Weighted clusters for the spin-1/2 Heisenberg model on the ruby lattice, J = (1, 0.8)

Spins 1/2 sit on the infinite ruby lattice (3.4.6.4). Its 2D cell has six sites (A1 to A6), and A4(0,1) is A4 shifted by (0,1) cells. Each cell's twelve bonds form two symmetry classes:
class 1, J₁ = 1: A1–A3, A1–A6, A2–A4, A2–A5, A3–A6, A4–A5 (making triangles)
class 2, J₂ = 0.8: A1–A2, A1–A4(0,1), A2–A3(−1,0), A3–A5(0,1), A4–A6(−1,0), A5–A6 (making hexagons)
H = Σ J Sᵢ·Sⱼ counts each bond once, with ħ = 1. Bound the ground-state energy per site, e.

Bounds are rounded outwards (lower ones down, upper ones up), and a tiny safety margin can shift even round values. Unless stated otherwise, gaps and percentages come from the printed numbers.

Let c₁, c₂ be the means of ⟨S·S⟩ over each class. Then e = c₁ + 0.8 c₂. Adding angular momenta shows 2c₁ + 2c₂ ≥ −3/2 on a four-arm star (A1, A2, A3, A6, A4(0,1)) and 3c₁ ≥ −3/4 on a triangle (A1, A3, A6). Multiplying by 0.4 and 1/15 and summing gives e ≥ −0.6500.

Any state bounds e from above. These repeat a unit along the given cell vectors, perhaps with commuting or disjoint gates on top, so that interval arithmetic can evaluate them on the infinite lattice.
optimized unit | repeated by | e ≤
18 unentangled spins | (1,1) (1,−2) | −0.325 + 10⁻⁶
18 spins with 36 commuting gates exp(−iθSᶻSᶻ), one a bond, in local axes | (1,1) (1,−2) | −0.4445
one 12-site and one 6-site cluster | (1,1) (1,−2) | −0.4293
one 12-site and one 6-site cluster joined by four 4-site and one 2-site gate | (1,1) (1,−2) | −0.4629

For Anderson's cluster bound, spread one cell's total couplings, 6 for c₁ and 4.8 for c₂, over the matching terms in a cluster, to make an operator W. Averaged over its symmetry copies, ⟨W⟩ = 6e in the ground state, so e ≥ λ/6 for its lowest eigenvalue λ. The weights can be tuned, and other terms added with weights that cancel over equivalent places, since neither changes that average. These are six of 47 clusters tried with tuned weights, each the best trade-off of bound and simplicity in its size range, except IV, picked as a weaker contrast:
I, A1 with its four neighbours: A1, A3, A6, A2, A4(0,1)
II, A1 with two of its four neighbours and five further sites: A1, A3, A6, A2(1,0), A4(1,0), A5(1,0), A5, A5(0,1)
III, a class-2 hexagon with five of its twelve neighbours: A1, A2, A3(−1,0), A5(−1,1), A6(−1,1), A4(0,1), A1(−1,1), A3(−1,1), A2(−1,1), A2(0,1), A4(−1,1)
IV, a class-1 triangle with its six neighbours and three further sites: A1, A3, A6, A2, A5, A2(1,0), A4(1,0), A4(0,1), A5(0,1), A4, A2(0,1), A5(1,0)
V, A1 with its four neighbours and eight further sites: A1, A3, A6, A2, A4(0,1), A5, A5(0,1), A4, A2(0,1), A2(1,0), A4(1,0), A3(−1,0), A6(−1,1)
VI, a square with four of its six neighbours and eight further sites: A1, A2, A5, A6, A3(−1,0), A3(0,−1), A4(1,0), A4(0,1), A1(0,−1), A2(1,0), A5(0,1), A6(−1,0), A1(−1,0), A2(0,1), A5(1,0), A6(0,−1)

The table has certified lower bounds on e, with the number of free weights in brackets. The gap is from a row's best bound to the best trial state's energy, relative to that energy's magnitude, 0.4629.
cluster | sites | bonds by class | equal weights | tuned weights | added pair terms | added four-site terms | gap | seconds
I | 5 | 3+2 | −0.6501 | −0.5501 (1) | none free | none free | 19% | <0.1
II | 8 | 6+4 | −0.5672 | −0.5422 (4) | −0.5418 (7) | −0.5402 (21) | 17% | 0.2
III | 11 | 7+8 | −0.5890 | −0.5342 (13) | −0.5233 (43) | not run | 13% | 3
IV | 12 | 12+6 | −0.5654 | −0.5370 (2) | −0.5338 (3) | −0.5299 (11) | 14% | 0.7
V | 13 | 10+8 | −0.5760 | −0.5157 (8) | −0.5089 (27) | not run | 9.9% | 2
VI | 16 | 14+6 | −0.6537 | −0.5817 (4) | −0.5490 (15) | not run | 19% | 22
On V, tuned weights close 53% of the gap from −0.5760 and added pair terms 6.0%. The 13 sites of V beat the 16 of VI by 0.0401.

Number the sites of V from 1 to 13. Each row's terms share its weight evenly.
for | terms | equal weight | mean in a ground state of that W | tuned weight
c₁ | 1–2, 1–3 | 1.2 | −0.103 | 2.28
c₁ | 2–3 | 0.6 | −0.330 | 0.89
c₁ | 4–6, 5–7 | 1.2 | −0.030 | 1.13
c₁ | 4–8, 5–9 | 1.2 | −0.043 | 1.1
c₁ | 6–8, 7–9 | 1.2 | −0.620 | 0.62
c₁ | 10–11 | 0.6 | −0.488 | −0.02
c₂ | 1–4, 1–5 | 1.2 | −0.360 | 2.58
c₂ | 2–7, 3–6 | 1.2 | −0.305 | 0.61
c₂ | 2–10, 3–11 | 1.2 | −0.435 | 0.56
c₂ | 4–12, 5–13 | 1.2 | −0.576 | 1.05
Equal weights let c₁ be −0.620 on 6–8 but −0.030 on the equivalent 4–6. Tuning gives these two terms the weights 0.31 and 0.57, and both means become −0.197 in a mixture of the tuned W's lowest states. For total Sᶻ = 1/2, 3/2, 5/2, 7/2, 9/2, W's lowest levels are −3.0942, −3.0942, −3.0924, −2.7602, −1.6262, and no other sector goes below the least of them. With these rounded weights, interval Cholesky factorization proves W ≥ −3.0942, so e ≥ −0.5157.

That optimum still tells apart operators that the lattice makes equivalent. Added terms equalize the sets (a), (b) and (c) in turn, each the best of up to four tried, using eleven of the 19 further free weights.
set | added terms | mean just before its turn | weight
(a) | S·S on 1–12, 1–13 | 0.192 | −0.611
(a) | S·S on 4–5 | 0.192 | −0.193
(a) | S·S on 6–11, 7–10 | 0.227 | 0.568
(a) | S·S on 12–13 | 0.212 | 0.236
(b) | S·S on 2–13, 3–12 | −0.088 | 0.045
(b) | S·S on 4–7, 5–6 | −0.121 | −0.162
(b) | S·S on 4–11, 5–10 | −0.060 | 0.151
(b) | S·S on 6–10, 7–11 | −0.212 | −0.034
(c) | S·S on 1–8, 1–9 | 0.100 | 0.048
(c) | S·S on 1–10, 1–11 | 0.098 | 0.149
(c) | S·S on 2–4, 3–5 | 0.096 | 0.121
(c) | S·S on 2–6, 3–7 | 0.086 | 0.01
(c) | S·S on 2–9, 3–8 | 0.048 | −0.36
(c) | S·S on 6–12, 7–13 | 0.093 | 0.032
The ten earlier weights are now 2.705, 1.056, 0.875, 0.994, 0.385, −0.015, 2.337, 0.84, 0.859, 0.764. With this rounding, W ≥ −3.0670, so e ≥ −0.5112, a gain of 0.0045. With unrounded weights, the three steps bring 58%, 10% and 31% of the gain (99% in all, owing to rounding). The table's −0.5089 comes from a separate certificate, with all 27 free weights tuned to seven decimals.

The best lower bound is the table's entry for V with added pair terms, whose certificate isn't printed. So −0.5089 ≤ e ≤ −0.4629, which is 0.1379 to 0.1839 below the unentangled state's −0.325. Diagonalizing 18 sites with periods (1,1) (1,−2) gives an uncertified −0.5038.
uncertified mean | optimum of cluster V | best trial state | difference × coefficient in e
c₁ | −0.1972 | −0.1860 | 0.0112
c₂ | −0.3896 | −0.3462 | 0.0347
The last column adds up to 0.0459, which differs from cluster V's gap of 0.0460 owing to rounding.

Retuning cluster V, without added terms, at other values of J₂ gives these bounds, beside its uncertified means:
J₂ | e ≥ | c₁ | c₂
0.2 | −0.3027 | −0.24 | −0.29
0.4 | −0.3664 | −0.23 | −0.34
0.6 | −0.4382 | −0.21 | −0.38
1 | −0.5972 | −0.18 | −0.42
1.2 | −0.6815 | −0.17 | −0.43
1.6 | −0.8552 | −0.15 | −0.44
Used as a trial state at another J₂, the original ground state has energy e + (c₂)(J₂ − 0.8), which can't be below that row's bound. Since e ≤ −0.4629, J₂ = 1.6 gives c₂ ≥ (−0.8552 + 0.4629)/0.8 ≥ −0.491 and J₂ = 0.2 gives c₂ ≤ (−0.3027 + 0.4629)/(−0.6) ≤ −0.267.